The vertical singlet–triplet gap of 2-aminopyrimidine, by partitioning

2-Aminopyrimidine, C₄H₅N₃, is the planar ring N–C(NH₂)–N–CH–CH–CH, numbered 1 to 6 in that order, with N7 on C2. The ring atoms lie on a circle in the yz plane, with z pointing from its centre to C2 and numbers increasing from +z towards +y, and outside bonds are radial (120° angles within substituents). Its bonds, and their symmetric copies, are N1–C2 = 1.34, N3–C4 = 1.33, C4–C5 = 1.40, C2–N7 = 1.35, N–H = 1.01 and C–H = 1.09 Å. Ĥ is the Coulomb Hamiltonian of 8 π electrons (42 more are frozen) in 7 orbitals: π₁² π₂² π₃² π₄² of Hartree–Fock (RHF) in cc-pVDZ, and the 3 virtual π combinations closest to the STO-3G space. Its rounded integrals define a finite-basis problem, not the continuum one. Energies are in mEh, with totals counted from E(RHF) = −317.762 Eh. The Fock levels are π₁ −587 (29% on C2), π₂ −462 (51% on N7), π₃ −410 (32% each on N1 and N3), π₄ −316 (36% on C5), π₅ 207 (32% each on C4 and C6), π₆ 244 (39% on C2) and π₇ 449 (19% on C2). Percentages are uncertified weights of orbitals on atoms and, below, of vectors in excitations i → a of the RHF determinant (only the largest are listed). The active orbitals are then relaxed to minimize the mean energy of the two states below (CASSCF), and keep their names.

Bound G = E(triplet) − E(singlet) between the lowest states of each spin in these orbitals (labels in C₂v), from growing sets of perturbatively selected configurations. Bounds are rounded outwards. Widths are taken from the printed bounds; other table entries, intermediate steps and diagnostics use unrounded values.

As an exception, the bounds on G come from the printed bounds on the two energies. The Ritz bound U is rounded up.

Each set starts from the heaviest configuration in its spin's lowest state, as found by an untimed diagonalization. The kept configurations give a Ritz bound U, with residual r. Replacing Ĥ's block among the others by anything smaller gives a lower bound, as a small Schur complement. Two choices are a flat floor q, and a scaled diagonal U + κ(D − U), with D each configuration's mean energy. The best q and κ are found from that whole block, and proved by Cholesky factorizations. For small r, the scaled bound is usually about U − e₂/κ, where e₂ = Σr²/(D − U) is the second-order correction.

The singlet (260 ¹A₁ states) starts from RHF's occupations. Its largest second-order terms are 12.2 (π₃ π₄ → π₅ π₆), 10.6 (π₃² → π₅²) and 6.55 (π₄² → π₆²). With a residual norm of 233.88 and q = 212, the flat bound is 107.80 − √(104.20² + 233.88²) ≈ −148.3.
kept | ms | U | ‖r‖ | q | flat bound | e₂ | κ | scaled bound | state that limits κ
1 | 26 | 3.7 | 234 | 212 | −148.3 | 66.8 | 0.34 | −127.5 | 12% π₄² → π₆²
4 | 25 | −18.1 | 212 | 225 | −149.4 | 46.1 | 0.38 | −118.0 | 23% π₄² → π₆²
12 | 25 | −41.2 | 167 | 231 | −130.2 | 25.7 | 0.47 | −93.4 | 16% π₄ → π₆
28 | 24 | −57.5 | 122 | 363 | −98.8 | 11.6 | 0.52 | −82.5 | 9.9% π₂ π₄ → π₆²
60 | 31 | −66.5 | 76.3 | 498 | −78.9 | 3.52 | 0.59 | −73.3 | 7.7% π₁ π₂² π₄ → π₅² π₆²
117 | 45 | −69.8 | 42.1 | 516 | −73.6 | 0.968 | 0.66 | −71.5 | 12% π₁ π₂² π₄ → π₅² π₆²
With 60 kept, the scaled bound is 2.3 under the uncertified −70.983, and the flat one 7.9. Plain U − e₂ is no bound: with 1 kept it gives −63.1, above that −70.983.

The triplet (290 ³A₁ states) starts from π₄ → π₆. Left outside is a state that is 83% π₃ → π₅, too low for a useful κ. With a residual norm of 244.62 and q = 119, the flat bound is 158.65 − √(39.65² + 244.62²) ≈ −89.2.
kept | ms | U | ‖r‖ | q | flat bound | e₂ | κ | scaled bound | state that limits κ
1 | 16 | 198.3 | 245 | 119 | −89.2 | – | – | – | 83% π₃ → π₅
6 | 30 | 171.9 | 232 | 219 | −40.4 | 75.3 | 0.13 | −17.9 | 31% π₂ → π₆
11 | 31 | 144.0 | 203 | 263 | −12.2 | 46.5 | 0.33 | 40.5 | 52% π₂ → π₆
31 | 31 | 119.9 | 164 | 336 | 16.1 | 26.6 | 0.44 | 59.0 | 27% π₁ → π₆
68 | 38 | 97.4 | 114 | 404 | 51.0 | 9.51 | 0.57 | 79.4 | 6.5% π₁ π₂ π₃ → π₅ π₆ π₇
130 | 56 | 88.4 | 56.5 | 902 | 83.9 | 1.92 | 0.66 | 85.1 | 12% π₁² π₂ π₄ → π₅² π₆²
With 68 kept, the scaled bound is 6.7 under the uncertified 86.112, and the flat one 35. Plain U − e₂ is no bound: with 6 kept it gives 96.6, above that 86.112. Ignoring the signs outside the kept 68, as Gershgorin's discs do, would cut κ from 0.57 to −0.37.

Factorizations show that no other symmetry of either spin in this space falls below its bound. Row by row, with the better lower bound, G lies in [−92.9, 325.8], [0.2, 289.9], [81.7, 237.4], [116.5, 202.4], [145.9, 170.7] and [154.9, 159.9]. The last is [4.21, 4.36] eV, with a width of 3.2% of the uncertified |G| = 157.1 mEh. In this space the singlet is lower, as row 2 is the first to show.